A Delsarte–Yudin test of the axes through the matrices of AGL(1, 4) as a ground state of 1/(r² + 1)² on ℝP⁸

N = 12 undirected axes in ℝ⁹ act as classical particles. Two at an angle θ have the distance r = sin θ. The energy E sums 1/(r² + 1)² over all 66 pairs, and E₀ is its minimum. The candidate is the axes through the maps z ↦ az + b of GF(4), a ≠ 0, as orthogonal 3×3 matrices on the vectors of zero sum, scaled to unit Frobenius norm.

Bounds are rounded outwards (lower ones down, upper ones up). Unlike other decimals, differences from a bound (also as percentages) use its printed value.

If g⁻¹g′ fixes j points, the inner product of g and g′ is (j − 1)/3. Besides the identity, the group has 3 elements with j = 0, 8 elements with j = 1. For axes these inner products are squared.

With t = cos²θ, a pair has f(t) = 1/(2 − t)². The zonal polynomials of ℝP⁸ are P₁ = (9t − 1)/8, P₂ = (143t² − 66t + 3)/80, P₃ = (221t³ − 195t² + 39t − 1)/64, … Decimals are calculated from unrounded values, and then rounded.
t | partners n | f | P₁ | P₂ | P₃
0 | 8 | 1/4 | −1/8 | 3/80 | −1/64
1/9 | 3 | 81/289 | 0 | −13/405 | 14/729
So E/N = ½ Σ n f = 821/578. The candidate's structure factors S_k = 1 + Σ n P_k are S₁ = 0, S₂ = 65/54, S₃ = 1813/1944, so it's a 1-design. Any configuration's S_k are sums of squares, and for h = Σ c_k P_k,
2E/N = 12c₀ − h(1) + Σ n (f − h) + Σ_(k≥1) c_k S_k.
A bound needs h ≤ f and c₁, c₂, … ≥ 0.

Interpolating f at its own 0, 1/9, 1/9 gives Newton coefficients 1/4, 315/1156, 4293/19652, and h = 15359/54043 + (19816/63869) P₁ + (85860/702559) P₂. It proves E₀/N ≥ 1.34686, and misses the candidate by (c₂S₂)/2 ≈ 0.0736.

With S₁ = 0 the 11 partners have the mean t = 1/33, so Jensen's inequality suggests a tangent there. At t = 1/33, f = 1089/4225 and f′ = 71874/274625, so the tangent is h = 76593/274625 + (63888/274625) P₁. The slack f − h = (1089/274625)(t − 1/33)²(197 − 66t)/(2 − t)² is nonnegative on [0, 1). Hence E₀/N ≥ (12c₀ − h(1))/2 = (12 × 76593/274625 − 140481/274625)/2, and
1.41763 ≤ E₀/N ≤ 1.42042.

These bounds differ by 0.00279, which is 1.9% of the 0.150 saved over random positions. Of the slack, 25.8% comes from t = 0 and 74.2% from t = 1/9. The candidate is not a ground state: numerical descent reaches a verified E/N ≤ 1.41824, which is below the candidate's E/N by 0.00218, or 78% of the gap. So 1.41763 ≤ E₀/N ≤ 1.41824.